Weighted cluster bounds for the attractive Hubbard model on the rectangular lattice at n = 2/3

Spin-½ electrons move on an infinite two-dimensional lattice. The bond vectors, in the lattice basis, are of two types:
  α (chains): (1,0), with t = 1
  β (between chains): (0,1), with t = 0.5
Each site has four bonds.

  H = −Σ_bonds t T_ij + Σ_sites U d_i,

with T_ij = Σ_σ (c†_iσ c_jσ + h.c.), n_i = n_i↑ + n_i↓ and d_i = n_i↑ n_i↓. Here U = −4. There are n = 2/3 electrons per site, and e is the ground-state energy per site. How well do clusters of 2 to 8 sites, and stars, bound e from below?

Bounds are rounded outwards (lower ones down, upper ones up), and levels are rounded down unless marked “about”. Unless stated otherwise, gaps and percentages come from the printed numbers.

Single bonds. Sharing each site's terms equally among its bonds writes H − μ Σ n_i, with μ = −3.2, as a sum of two-site operators h.
  α, 1 per cell: h = −T_12 − (d_1 + d_2) + 0.8(n_1 + n_2). Its covalent and even ionic singlets form [[1.6, −2], [−2, 0.6]]. With N = 0 to 4 electrons the lowest levels are 0, −0.2, 1.1 − 0.5√17 ≥ −0.9616, 0.4 and 1.2.
  β, 1 per cell: h = −0.5 T_12 − (d_1 + d_2) + 0.8(n_1 + n_2). Its covalent and even ionic singlets form [[1.6, −1], [−1, 0.6]]. The levels are 0, 0.3, 1.1 − 0.5√5 ≥ −0.0181, 0.9 and 1.2.
A cell has ⟨Σ n_i⟩ = 2/3, so e ≥ −0.9616 − 0.0181 − 3.2 × 2/3 ≥ −3.1131.

Stars. Give each site its own terms, with μ = −2.2, and half of each of its bonds. Its neighbours then enter through a single orbital 2, with hopping ½√(Σt²).
  Σt² = 2 × 1² + 2 × 0.5², so h = −√0.625 T_12 − 4 d_1 + 2.2 n_1, with lowest levels 0, 1.1 − 0.05√734 ≥ −0.2547, −0.7049, 1.3 − 0.05√574 ≥ 0.1020 and 0.4 for N = 0 to 4.
So e ≥ −0.7049 − 2.2 × 2/3 ≥ −2.1716.

Upper bounds come from trial states. Uncorrelated sites, filled at random so as to minimize just the on-site terms, have energy −4/3. A BCS state (on-site pair amplitudes up to 0.35) gives e ≤ −1.8253. Separate strips holding 5/6 of the bonds, in matrix-product states of bond dimension 120, give e ≤ −1.8494. A gap is the distance from a lower bound to −1.8494, relative to the energy −4/3 + 1.8494 ≈ 0.5161 gained over the uncorrelated sites.

Anderson's clusters. Averaging a ground state over the lattice's symmetries keeps its energy and gives equivalent terms equal means. So if a cluster operator h has the same total coefficient, for each type of term, as one cell of H − μ Σ n_i, then e − (2/3)μ = ⟨h⟩, which is at least the lowest level λ of h over all sectors of particle number and Sᶻ. Each bound has its own best μ, and a cluster's means refer to a mixture of the lowest states of h with the right density. The table gives the lower bound on e when each total is shared equally, and when the shares are optimized. Sites are named by position, so 10 is the site at (1,0).
row | sites | shape | bonds | largest sector | equal weights | optimized | gap | seconds
(a) | 00 01 10 | path | 1α 1β | 9 | −2.9251 | −2.5907 | 144% | <0.1
(b) | 00 01 10 11 | 4-ring | 2α 2β | 36 | −2.3432 | −2.3432 | 96% | <0.1
(c) | 01 10 11 21 | star | 2α 1β | 36 | −2.5035 | −2.2860 | 85% | <0.1
(d) | 00 01 10 11 20 | 4-ring, one dangling site | 3α 2β | 100 | −2.2773 | −2.1750 | 63% | 0.2
(e) | 01 10 11 12 21 | star | 2α 2β | 100 | −2.4562 | −2.1507 | 58% | 0.1
(f) | 00 01 10 11 20 21 | two 4-rings | 4α 3β | 400 | −2.1616 | −2.0857 | 46% | 0.2
(g) | 01 02 10 11 12 21 | 4-ring, two dangling sites | 3α 3β | 400 | −2.4300 | −2.1324 | 55% | 0.6
(h) | 00 01 10 11 20 21 30 | two 4-rings, one dangling site | 5α 3β | 1225 | −2.1607 | −2.0602 | 41% | 1
(i) | 00 01 02 10 11 12 21 | two 4-rings, one dangling site | 4α 4β | 1225 | −2.2429 | −2.1041 | 49% | 1
(j) | 00 01 10 11 20 21 30 31 | three 4-rings | 6α 4β | 4900 | −2.1075 | −2.0360 | 36% | 3
(k) | 01 10 11 12 20 21 22 31 | two 4-rings, two dangling sites | 5α 4β | 4900 | −2.1731 | −2.0302 | 35% | 3
With equal weights (e), (g), (i) and (k) each lose to some smaller cluster. Optimized, (f) with 6 sites beats every equal-weight row. At equal size, optimized (c) beats (b), (e) beats (d) and (k) beats (j) despite having fewer bonds.

Number the sites as listed, from 1. Row (a) has bonds α 13, β 12. Its optimized weights, at μ = −2.88, round to
  h = −T_13 − 0.5 T_12 − 2.89 d_1 + 0.22 d_2 − 1.33 d_3 + 2.05 n_1 − 0.13 n_2 + 0.96 n_3.
With 0, 1, 2, … electrons the lowest levels are about 0.00, −0.29, −0.671, −0.658, −0.58, 1.13, 1.76. The proved minimum gives e ≥ −0.6707 − 2.88 × 2/3 = −2.5907.

Row (e) has bonds α 13 35, β 23 34. Its optimized weights, at μ = −2.35, round to
  h = −(T_13 + T_35)/2 − 0.5(T_23 + T_34)/2 − 0.77(d_1 + d_5)/2 − 3.23 d_3 + 0.44(n_1 + n_5)/2 + 1.91 n_3.
The levels are about 0.00, −0.16, −0.585, −0.585, −0.585, −0.582, −0.582, −0.574, −0.574, 0.43, 0.70. The proved minimum gives e ≥ −0.5850 − 2.35 × 2/3 ≥ −2.1517. A separate certificate, not shown, has less rounded coefficients, and its own minimum over all particle numbers gives −2.1507.

Row (f) has bonds α 13 24 35 46, β 12 34 56. Its optimized weights, at μ = −2.59, round to
  h = −(T_13 + T_24 + T_35 + T_46)/4 − 0.18(T_12 + T_56)/2 − 0.32 T_34 − 0.66(d_1 + d_2 + d_5 + d_6)/4 − 3.34(d_3 + d_4)/2 + 0.63(n_1 + n_2 + n_5 + n_6)/4 + 1.96(n_3 + n_4)/2.
The levels are about 0.00, −0.10, −0.358, −0.314, −0.359, −0.31, −0.335, −0.17, −0.06, 0.24, 0.35, 0.90, 1.18. The proved minimum gives e ≥ −0.3591 − 2.59 × 2/3 ≥ −2.0858. Keeping more decimals of the minimum gives −2.0857.

Row (k) has bonds α 13 25 36 47 68, β 23 34 56 67. In its certificate, at μ = −2.6, h is the sum over rows of the coefficient times the average of the operators.
operators | equal share | mean at equal shares (uncertified) | optimized coefficient, rounded
T_ij on α bonds, total −1:
  T_13, T_68 | 2/5 | 0.89 | −0.43
  T_25, T_47 | 2/5 | 1.18 | −0.1
  T_36 | 1/5 | 0.86 | −0.47
d_i, total −4:
  d_1, d_8 | 1/4 | 0.14 | −0.2
  d_2, d_4, d_5, d_7 | 1/2 | 0.26 | −0.41
  d_3, d_6 | 1/4 | 0.25 | −3.39
n_i, total 2.6:
  n_1, n_8 | 1/4 | 0.42 | 0.2
  n_2, n_4, n_5, n_7 | 1/2 | 0.73 | 0.3
  n_3, n_6 | 1/4 | 0.79 | 2.1
The terms that leave no choice add −0.5(T_23 + T_34 + T_56 + T_67)/4.
The levels are about 0.00, −0.06, −0.284, −0.265, −0.295, −0.271, −0.298, −0.271, −0.283, −0.21, −0.18, −0.11, −0.08, 0.14, 0.23, 0.99, 1.20. The proved minimum gives e ≥ −0.2981 − 2.6 × 2/3 ≥ −2.0315. A separate certificate with less rounded coefficients gives −2.0302. Equal weights let ⟨n_3⟩ exceed ⟨n_1⟩ by 0.37, and the optimum brings both to about 0.67.

Reweighting (k) gains 0.1429, or 44% of its gap at equal weights. By the unrounded bounds of separate runs, reweighting only n_i gives 8% of that gain, only T_ij gives 5% and only d_i gives 4%. Reweighting all but n_i gives 8%, all but T_ij gives 36% and all but d_i gives 20%.

The gap 0.1808 of (k) splits among the terms of H by the difference of their uncertified means:
term | coefficient per site | mean in the bound | in the best trial state | part of the gap
T_ij on α bonds | −1 | 0.8936 | 0.7635 | 0.130
T_ij on β bonds | −0.5 | 0.5321 | 0.2025 | 0.165
d_i | −4 | 0.2176 | 0.2462 | −0.114

Result: −2.0302 ≤ e ≤ −1.8494, a gap of 35%. The lower bound comes from the separate certificate for row (k). The best mean-field energy found, −1.8253, is too high by 0.0241 to 0.2049.